Ground-state bootstrap of an anharmonic well in a magnetic field

A spinless particle of unit mass and charge moves in ℝ³, with ħ = 1, in a uniform field B = 4 along z. H = ½(p − A)² + V, with A = ½B(−y, x, 0) and
  V = 0.5(x² + y² + z²) + 0.25(x² + y² + z²)² + 0.25(x²y² + x²z² + y²z²) + 0.5x² + 2xyz.
Bound the ground energy E₀ on both sides.

Bounds, including those on V and trial energies, are rounded outwards (lower ones down, upper ones up). Widths, growth factors and percentages come from the printed numbers, and keep two significant digits.

Expanded,
  H = 0.5p_x² + 0.5p_y² + 0.5p_z² − 2xp_y + 2yp_x + 0.25x⁴ + 0.75x²y² + 0.75x²z² + 0.25y⁴ + 0.75y²z² + 0.25z⁴ + 2xyz + 3x² + 2.5y² + 0.5z².
Means are averaged over the symmetries (x, y) → (−x, −y); (y, z) → (−y, −z) with complex conjugation. The equations of motion are
  i[H, x] = p_x + 2y
  i[H, y] = p_y − 2x
  i[H, z] = p_z
  i[H, p_x] = 2p_y − x³ − 1.5xy² − 1.5xz² − 2yz − 6x
  i[H, p_y] = −2p_x − 1.5x²y − y³ − 1.5yz² − 2xz − 5y
  i[H, p_z] = −1.5x²z − 1.5y²z − z³ − 2xy − z
and stationarity gives
  O = xy: ⟨xp_y⟩ + ⟨yp_x⟩ − 2⟨x²⟩ + 2⟨y²⟩ = 0
  O = xp_x: ⟨p_x²⟩ + 2⟨xp_y⟩ + 2⟨yp_x⟩ − ⟨x⁴⟩ − 1.5⟨x²y²⟩ − 1.5⟨x²z²⟩ − 2⟨xyz⟩ − 6⟨x²⟩ = 0
  O = yp_y: ⟨p_y²⟩ − 2⟨xp_y⟩ − 2⟨yp_x⟩ − 1.5⟨x²y²⟩ − ⟨y⁴⟩ − 1.5⟨y²z²⟩ − 2⟨xyz⟩ − 5⟨y²⟩ = 0
  O = zp_z: ⟨p_z²⟩ − 1.5⟨x²z²⟩ − 1.5⟨y²z²⟩ − ⟨z⁴⟩ − 2⟨xyz⟩ − ⟨z²⟩ = 0
No operator lowers the ground energy, so ⟨O†[H, O]⟩ ≥ 0:
  O = x − iy: −⟨xp_y⟩ + ⟨yp_x⟩ + 2⟨x²⟩ + 2⟨y²⟩ + 1 ≥ 0
  O = p_x + ip_y: −2⟨p_x²⟩ − 2⟨p_y²⟩ + ⟨x³p_y⟩ − 1.5⟨x²yp_x⟩ + 1.5⟨xy²p_y⟩ + 1.5⟨xz²p_y⟩ − ⟨y³p_x⟩ − 1.5⟨yz²p_x⟩ − 2⟨xzp_x⟩ + 2⟨yzp_y⟩ + 6⟨xp_y⟩ − 5⟨yp_x⟩ + 2.25⟨x²⟩ + 2.25⟨y²⟩ + 1.5⟨z²⟩ + 5.5 ≥ 0
  O = p_x − ip_y: 2⟨p_x²⟩ + 2⟨p_y²⟩ − ⟨x³p_y⟩ + 1.5⟨x²yp_x⟩ − 1.5⟨xy²p_y⟩ − 1.5⟨xz²p_y⟩ + ⟨y³p_x⟩ + 1.5⟨yz²p_x⟩ + 2⟨xzp_x⟩ − 2⟨yzp_y⟩ − 6⟨xp_y⟩ + 5⟨yp_x⟩ + 2.25⟨x²⟩ + 2.25⟨y²⟩ + 1.5⟨z²⟩ + 5.5 ≥ 0
  O = p_x − ix: −⟨p_x²⟩ + 2⟨xp_y⟩ − 2⟨yp_x⟩ − ⟨x⁴⟩ − 1.5⟨x²y²⟩ − 1.5⟨x²z²⟩ − 2⟨xyz⟩ − 4.5⟨x²⟩ + 0.75⟨y²⟩ + 0.75⟨z²⟩ + 3.5 ≥ 0
  O = p_z − iz: −⟨p_z²⟩ − 1.5⟨x²z²⟩ − 1.5⟨y²z²⟩ − ⟨z⁴⟩ − 2⟨xyz⟩ + 0.75⟨x²⟩ + 0.75⟨y²⟩ + 0.5⟨z²⟩ + 1 ≥ 0
Products of x and p are Weyl-ordered.

The lowest Landau level and V ≥ −0.001, which a sum of squares proves, give E₀ ≥ 1.999. With mixed moments, H equals 3 + Σ v†Gv, where the positive pivots of G's Gaussian elimination show that it is a sum of squares:
  v = (z², y², x², 1), G = [0.25, 0.24685, 0.2463, −0.1942; 0.24685, 0.25, 0.2454, −0.1935; 0.2463, 0.2454, 0.25, −0.193; −0.1942, −0.1935, −0.193, 0.1639], pivots ≈ 0.25, 0.0063, 0.0066, 0.012
    v†Gv = 0.25x⁴ + 0.4908x²y² + 0.4926x²z² + 0.25y⁴ + 0.4937y²z² + 0.25z⁴ − 0.386x² − 0.387y² − 0.3884z² + 0.1639
  v = (p_z, ixy, iz), G = [0.5, −0.2238, −0.6659; −0.2238, 0.2592, 0.2985; −0.6659, 0.2985, 0.8884], pivots ≈ 0.50, 0.16, 0.0016
    v†Gv = 0.5p_z² + 0.2592x²y² + 0.597xyz + 0.8884z² − 0.6659
  v = (p_y, ip_x, yz, ixz, iy, x), G = [0.5, −0.4001, 0, −0.1334, −1.199, −1; −0.4001, 0.5, 0.1456, 0, 1, 1.299; 0, 0.1456, 0.2563, −0.08645, 0.0327, 0.4048; −0.1334, 0, −0.08645, 0.2574, 0.2967, −0.0293; −1.199, 1, 0.0327, 0.2967, 2.887, 2.51; −1, 1.299, 0.4048, −0.0293, 2.51, 3.386], pivots ≈ 0.50, 0.18, 0.14, 0.16, 0.0026, 0.0024
    v†Gv = 0.5p_x² + 0.5p_y² − 2xp_y + 2yp_x + 0.2574x²z² + 0.2563y²z² + 1.403xyz + 3.386x² + 2.887y² − 2.498
So E₀ ≥ 3.

By themselves, squares O†O with O above weight 2 add nothing, since their leading terms can't cancel. They count in the rows that impose both ⟨O†O⟩ ≥ 0 and ⟨O†[H, O]⟩ ≥ 0. The weights are 1 for x, y and z and 2 for each momentum. The table has the least and greatest ⟨H⟩ that the constraints allow, for all O up to a weight, from exactly checked semidefinite duals. The width between them is relative to E₀ − min V ≈ 3.14.

constraints | free moments | lower | upper | width | seconds
squares only | 21 | 3.01 | none | — | 0.03
both, weight 2 | 19 | 3.01 | 3.43 | 0.13 | 0.06
both, weight 3 | 53 | 3.1420 | 3.1503 | 0.0026 | 0.3
both, weight 4 | 117 | 3.1431071 | 3.143136 | 9.2×10⁻⁶ | 4
both, weight 5 | 238 | 3.14310942 | 3.14310944 | 6.4×10⁻⁹ | 56

A trial state with 24 oscillator states a mode gives E₀ ≤ 3.14310943. With constraints left out at weight 3, each bound's distance from the opposite end of the best interval, [3.14310942, 3.14310943], grows by the factor in brackets:

restriction | lower | upper
momenta appear in no product | 3.130 (×12) | 3.38 (×33)
no O above weight 2 mixes variables | 3.111 (×29) | 3.233 (×13)
⟨O†[H, O]⟩ ≥ 0 only to weight 2, stationarity kept | 3.01 (×120) | 3.43 (×40)
⟨O†O⟩ only to weight 2 | 3.01 (×120) | 3.42 (×39)

With ⟨H⟩ at most the trial state's energy, the constraints bound other means, beside uncertified values.

mean of | certified at weight 3 | an optimum with squares only
L = xp_y − yp_x | [0.0098, 0.0135] | 0.0100
x² + y² | [0.3902, 0.3923] | 0.40
x² − y² | [−0.0348, −0.0326] | −0.045
(x² + y²)² | [0.3014, 0.3077] | 0.32

The trial states (x + iy)ᵐ exp(−(x² + y²)/4v − z²/1.2) have energies
  m = 0: 0.25/v + 761/1200 + 5.95v + 2.25v² ≤ 3.162 at v = 0.19
  m = 1: 0.5/v − 1639/1200 + 11.9v + 6.75v² ≤ 3.771 at v = 0.19
At B = 0, weight 3 and a trial state put the ground energy in [2.2171, 2.2198], so the diamagnetic shift is in [0.92330, 0.92601]. Keeping the zero-field state adds B²⟨x² + y²⟩/8 ≈ 1.157, which is 25% above the shift's upper bound. In other fields, at weight 3:

B | E₀ | ⟨xp_y − yp_x⟩
2 | [2.485, 2.500] | [0.0052, 0.0127]
6 | [3.9774, 3.9833] | [0.0112, 0.0175]
8 | [4.8879, 4.8930] | [0.0121, 0.0187]